Lehmann's and Ritz's bounds from two functions for a well between two plateaus

(a) A particle on the line has H = −d²/dx² + V with V = −tanh⁴x − 4 tanh³x + 12 tanh²x (ħ²/2m = 1). E₀ < E₁ < … are its levels. Enclose E₀ and E₁ with 2 × 2 matrices.
(b) As in (a), with V = −tanh⁴x − 4 tanh³x + 20 tanh²x.

Bounds, including those on roots, are rounded outwards (lower ones down, upper ones up). Percentage gaps come from the rounded numbers as printed.

(a) Put t = tanh x ∈ (−1, 1), so that t′ = 1 − t² and V = −t⁴ − 4t³ + 12t², which tends to 15 on the left and 7 on the right.

Let E₂ mean the edge of the continuum if there is no third level. The Rosen–Morse potential V₀ = 12t² − 3t has levels eₙ = 12 − (3 − n)² − (9/4)/(3 − n)² while 3 − n > √6/2, and a continuum from 9. Since
  V − V₀ + 2 = −t⁴ − 4t³ + 3t + 2 = (1 − t)[(t + 1/2)²(t + 4) + (3t/4 + 1)] ≥ 0
min–max gives E₂ ≥ 9 − 2 = 7.

Put K = H − 7, and take χ₁ = φ = e^x·(sech x)^(3/2) and χ₂ = tφ. Then Kχ₁ = (−t⁴ − 4t³ + 33t²/4 + 3t − 13/2)φ and Kχ₂ = (−t⁵ − 4t⁴ + 13t³/4 + 5t² − 3t/2 − 2)φ. Averaging over the normalized φ², (n + 3)⟨tⁿ⁺¹⟩ = n⟨tⁿ⁻¹⟩ + 2⟨tⁿ⟩, so ⟨t⟩ = 2/3, ⟨t²⟩ = 7/12, ⟨t³⟩ = 1/2, ⟨t⁴⟩ = 11/24, ⟨t⁵⟩ = 5/12, ⟨t⁶⟩ = 25/64, ⟨t⁷⟩ = 35/96, ⟨t⁸⟩ = 133/384, ⟨t⁹⟩ = 21/64 and ⟨t¹⁰⟩ = 161/512. Then
  A₁₁ = (χ₁, Kχ₁) = ⟨−t⁴ − 4t³ + 33t²/4 + 3t − 13/2⟩ = −11/24 − 2 + 77/16 + 2 − 13/2 = −103/48
  A₁₂ = (χ₁, Kχ₂) = ⟨−t⁵ − 4t⁴ + 13t³/4 + 5t² − 3t/2 − 2⟩ = −5/12 − 11/6 + 13/8 + 35/12 − 1 − 2 = −17/24
  A₂₂ = (χ₂, Kχ₂) = ⟨−t⁶ − 4t⁵ + 13t⁴/4 + 5t³ − 3t²/2 − 2t⟩ = −25/64 − 5/3 + 143/96 + 5/2 − 7/8 − 4/3 = −53/192
  B₁₁ = (Kχ₁, Kχ₁) = ⟨t⁸ + 8t⁷ − t⁶/2 − 72t⁵ + 913t⁴/16 + 203t³/2 − 393t²/4 − 39t + 169/4⟩ = 133/384 + 35/12 − 25/128 − 30 + 10043/384 + 203/4 − 917/16 − 26 + 169/4 = 3421/384
  B₁₂ = (Kχ₁, Kχ₂) = ⟨t⁹ + 8t⁸ + 9t⁷/2 − 54t⁶ + 45t⁵/16 + 85t⁴ − 21t³/2 − 107t²/2 + 15t/4 + 13⟩ = 21/64 + 133/48 + 105/64 − 675/32 + 75/64 + 935/24 − 21/4 − 749/24 + 5/2 + 13 = 541/192
  B₂₂ = (Kχ₂, Kχ₂) = ⟨t¹⁰ + 8t⁹ + 19t⁸/2 − 36t⁷ − 423t⁶/16 + 97t⁵/2 + 125t⁴/4 − 28t³ − 71t²/4 + 6t + 4⟩ = 161/512 + 21/8 + 2527/768 − 105/8 − 10575/1024 + 485/24 + 1375/96 − 14 − 497/48 + 4 + 4 = 2933/3072
and the overlaps are S = [[1, 2/3], [2/3, 7/12]]. A is negative definite, with determinant 835/9216.

Write E = 7 − s. Ritz's det(A + sS) = 0 is 1280s² − 5376s + 835 = 0, with roots of at least 4.038 and 0.161. Lehmann's det(B + sA) = 0 is 106880s² − 608936s + 668001 = 0, with roots of at most 4.215 and 1.484. The latter is Ritz's method for 1/K on the vectors Kχ, and gives lower bounds on E₀ and E₁, since K has no third negative level.

So 2.785 ≤ E₀ ≤ 2.962 and 5.516 ≤ E₁ ≤ 6.839, gaps of 4.5% and 34% of the numerical spacing. The uncertified numerical values are 2.8753 and 6.7920.

(b) Put t = tanh x ∈ (−1, 1), so that t′ = 1 − t² and V = −t⁴ − 4t³ + 20t², which tends to 23 on the left and 15 on the right.

The Rosen–Morse potential V₀ = 414t²/25 − 36t/25 has levels eₙ = 414/25 − (18/5 − n)² − (324/625)/(18/5 − n)² while 18/5 − n > 3√2/5, and a continuum from 378/25. Since
  V − V₀ + 1/6 = −t⁴ − 4t³ + 86t²/25 + 36t/25 + 1/6 = (t + 1/6)²[(1 − t)(t + 14/3) + 7/300] + (131/3600 − 29t/1350) ≥ 0
min–max gives E₂ ≥ 5519/400 − 1/6 = 16357/1200 > 27/2.

Put K = H − 27/2, and take χ₁ = φ = e^(x/2) sech³x and χ₂ = tφ. Then Kχ₁ = (−t⁴ − 4t³ + 8t² + 3t − 43/4)φ and Kχ₂ = (−t⁵ − 4t⁴ + 4t² − 11t/4 − 1)φ. Averaging over the normalized φ², (n + 6)⟨tⁿ⁺¹⟩ = n⟨tⁿ⁻¹⟩ + ⟨tⁿ⟩, so ⟨t⟩ = 1/6, ⟨t²⟩ = 1/6, ⟨t³⟩ = 1/16, ⟨t⁴⟩ = 1/16, ⟨t⁵⟩ = 1/32, ⟨t⁶⟩ = 1/32, ⟨t⁷⟩ = 7/384, ⟨t⁸⟩ = 7/384, ⟨t⁹⟩ = 3/256 and ⟨t¹⁰⟩ = 3/256. Then
  A₁₁ = (χ₁, Kχ₁) = ⟨−t⁴ − 4t³ + 8t² + 3t − 43/4⟩ = −1/16 − 1/4 + 4/3 + 1/2 − 43/4 = −443/48
  A₁₂ = (χ₁, Kχ₂) = ⟨−t⁵ − 4t⁴ + 4t² − 11t/4 − 1⟩ = −1/32 − 1/4 + 2/3 − 11/24 − 1 = −103/96
  A₂₂ = (χ₂, Kχ₂) = ⟨−t⁶ − 4t⁵ + 4t³ − 11t²/4 − t⟩ = −1/32 − 1/8 + 1/4 − 11/24 − 1/6 = −17/32
  B₁₁ = (Kχ₁, Kχ₁) = ⟨t⁸ + 8t⁷ − 70t⁵ + 123t⁴/2 + 134t³ − 163t² − 129t/2 + 1849/16⟩ = 7/384 + 7/48 − 35/16 + 123/32 + 67/8 − 163/6 − 43/4 + 1849/16 = 33731/384
  B₁₂ = (Kχ₁, Kχ₂) = ⟨t⁹ + 8t⁸ + 8t⁷ − 39t⁶ − 29t⁵/2 + 87t⁴ − 6t³ − 237t²/4 + 425t/16 + 43/4⟩ = 3/256 + 7/48 + 7/48 − 39/32 − 29/64 + 87/16 − 3/8 − 79/8 + 425/96 + 43/4 = 2303/256
  B₂₂ = (Kχ₂, Kχ₂) = ⟨t¹⁰ + 8t⁹ + 16t⁸ − 8t⁷ − 53t⁶/2 + 24t⁵ + 24t⁴ − 22t³ − 7t²/16 + 11t/2 + 1⟩ = 3/256 + 3/32 + 7/24 − 7/48 − 53/64 + 3/4 + 3/2 − 11/8 − 7/96 + 11/12 + 1 = 1645/768
and the overlaps are S = [[1, 1/6], [1/6, 1/6]]. A is negative definite, with determinant 34577/9216.

Write E = 27/2 − s. Ritz's det(A + sS) = 0 is 1280s² − 15776s + 34577 = 0, with roots of at least 9.473 and 2.851. Lehmann's det(B + sA) = 0 is 2212928s² − 27798224s + 63240709 = 0, with roots of at most 9.579 and 2.984.

So 3.921 ≤ E₀ ≤ 4.027 and 10.516 ≤ E₁ ≤ 10.649, gaps of 1.6% and 2.0% of the numerical spacing. The uncertified numerical values are 3.9437 and 10.6101.